Bounds on the spread of a π₁ hole in chlorobenzene

Chlorobenzene, C₆H₅Cl, is the planar ring C(Cl)–CH–CH–CH–CH–CH, numbered 1 to 6 in that order, with Cl7 on C1. The ring atoms lie on a circle in the yz plane, with z pointing from its centre to C1 and numbers increasing from +z towards +y, and outside bonds are radial. Its bonds, and their symmetric copies, are C1–C2 = 1.40, C2–C3 = 1.40, C3–C4 = 1.40, C1–Cl7 = 1.75 and C–H = 1.09 Å. Ĥ is the Coulomb Hamiltonian of 8 π electrons (50 more are frozen) in 7 orbitals: π₁² π₂² π₃² π₄² of Hartree–Fock (RHF) in cc-pVDZ, and the 3 virtual π combinations closest to the STO-3G space. Its rounded integrals define a finite-basis problem, not the continuum one. Energies are in eV, with totals counted from E(RHF) = −689.641 Eh. The Fock levels are π₁ −14.70 (26% each on C1 and Cl7), π₂ −12.71 (58% on Cl7), π₃ −9.51, π₄ −9.12 (29% on C4), π₅ 5.95, π₆ 6.09 and π₇ 12.12. Percentages are uncertified weights of orbitals on atoms and, below, of vectors in excitations i → a of the RHF determinant (only the largest are listed).

ψ is the lowest of 260 ¹A₁ states (in C₂v). An electron is suddenly removed from π₁. Bound the probability F(t) that the ion is left less than t above ψ, from k Lanczos steps on the normalized hole state. Their diagonal and off-diagonal elements a_k and b_k are fixed by its first 2k energy moments (ψ comes from an untimed, verified diagonalization). Bounds are rounded outwards. Widths are taken from the printed bounds; other table entries, intermediate steps and diagnostics use unrounded values.

The π₁ spin orbital has occupation 0.9878, and its hole spreads over 404 ²B₁ states with mean a₁ = 14.945, against Koopmans' 14.70. The variance, b₁² = 2.764², is 25% π₃ π₄ → π₆, 15% π₂ π₄ → π₅ and 15% π₃² → π₅. By Cantelli, F(11) ≤ 2.764²/(2.764² + 3.945²) ≈ 0.330 and F(23) ≥ 8.055²/(2.764² + 8.055²) ≈ 0.894.

With a₂ = 22.073 and b₂ = 6.076, the orthonormal polynomials at t = 17 are p₁ = 2.055/2.764 = 0.7435 and p₂ = (−5.073×0.7435 − 2.764)/6.076 = −1.0757. So a line at 17 can hold at most 1/(1 + 0.7435² + 1.0757²) ≈ 0.370. It does so when the Lanczos matrix is extended to 3×3 with the diagonal element 17 − 6.076×0.7435/(−1.0757) ≈ 21.2, which gives the rounded weights 0.6066 at 13.2, 0.3691 at 17 and 0.0243 at 28. By the Chebyshev–Markov–Stieltjes inequalities, its weight below t, without and with that line, encloses the true one: F(17) is in [0.606, 0.976]. No gap is needed.

The chain goes on with (a, b) = (29.5, 7.7), (34.8, 13.0), …, and 32 steps take 6 ms. The table bounds F(t), and its last row the most that any cell of a fine partition of the energy axis can hold:
t | k = 1 | k = 2 | k = 4 | k = 8 | k = 16 | k = 32
11 | [0, 0.330] | [0, 0.131] | [0, 0.017] | [0, 0.005] | [0, 0.003] | [0, 0.001]
13 | [0, 0.669] | [0, 0.541] | [0, 0.323] | [0, 0.241] | [0.004, 0.115] | [0.024, 0.025]
14 | [0, 0.896] | [0, 0.896] | [0.103, 0.830] | [0.222, 0.803] | [0.498, 0.781] | [0.773, 0.774]
15 | [0, 1] | [0.141, 0.956] | [0.537, 0.856] | [0.614, 0.827] | [0.749, 0.785] | [0.773, 0.774]
16 | [0.127, 1] | [0.425, 0.968] | [0.665, 0.883] | [0.704, 0.851] | [0.766, 0.792] | [0.773, 0.775]
17 | [0.355, 1] | [0.606, 0.976] | [0.716, 0.920] | [0.741, 0.887] | [0.771, 0.814] | [0.774, 0.785]
19 | [0.682, 1] | [0.771, 0.990] | [0.778, 0.987] | [0.795, 0.979] | [0.838, 0.966] | [0.907, 0.926]
23 | [0.894, 1] | [0.894, 1] | [0.943, 0.997] | [0.957, 0.994] | [0.965, 0.991] | [0.971, 0.986]
any one line | ≤ 1 | ≤ 0.93 | ≤ 0.81 | ≤ 0.77 | ≤ 0.76 | ≤ 0.75

Diagonalization (uncertified) finds the main lines 0.75 at 13.68 (71% π₁ hole), 0.13 at 18.15 (26% π₃ π₄ → π₆), 0.025 at 19.85 (17% π₂ π₄ → π₅) and 0.028 at 19.98 (20% π₂ π₄ → π₅). By k = 32, at least 25% of the π₁ hole is provably outside its strongest line.

For each hole, the same bounds on F at a window's two ends bound the weight in it:
hole | occupation | a₁ | b₁ | k | heaviest Ritz line | window | weight in it
π₁ | 0.988 | 14.95 | 2.76 | 32 | 0.749 at 13.68 | 12 to 16 | [0.773, 0.775]
π₂ | 0.991 | 12.87 | 2.46 | 32 | 0.840 at 12.09 | 10 to 14 | [0.917, 0.918]
π₃ | 0.961 | 10.24 | 2.87 | 32 | 0.945 at 9.58 | 8 to 12 | [0.945, 0.946]
π₄ | 0.964 | 9.78 | 2.84 | 32 | 0.954 at 9.18 | 7 to 11 | [0.953, 0.954]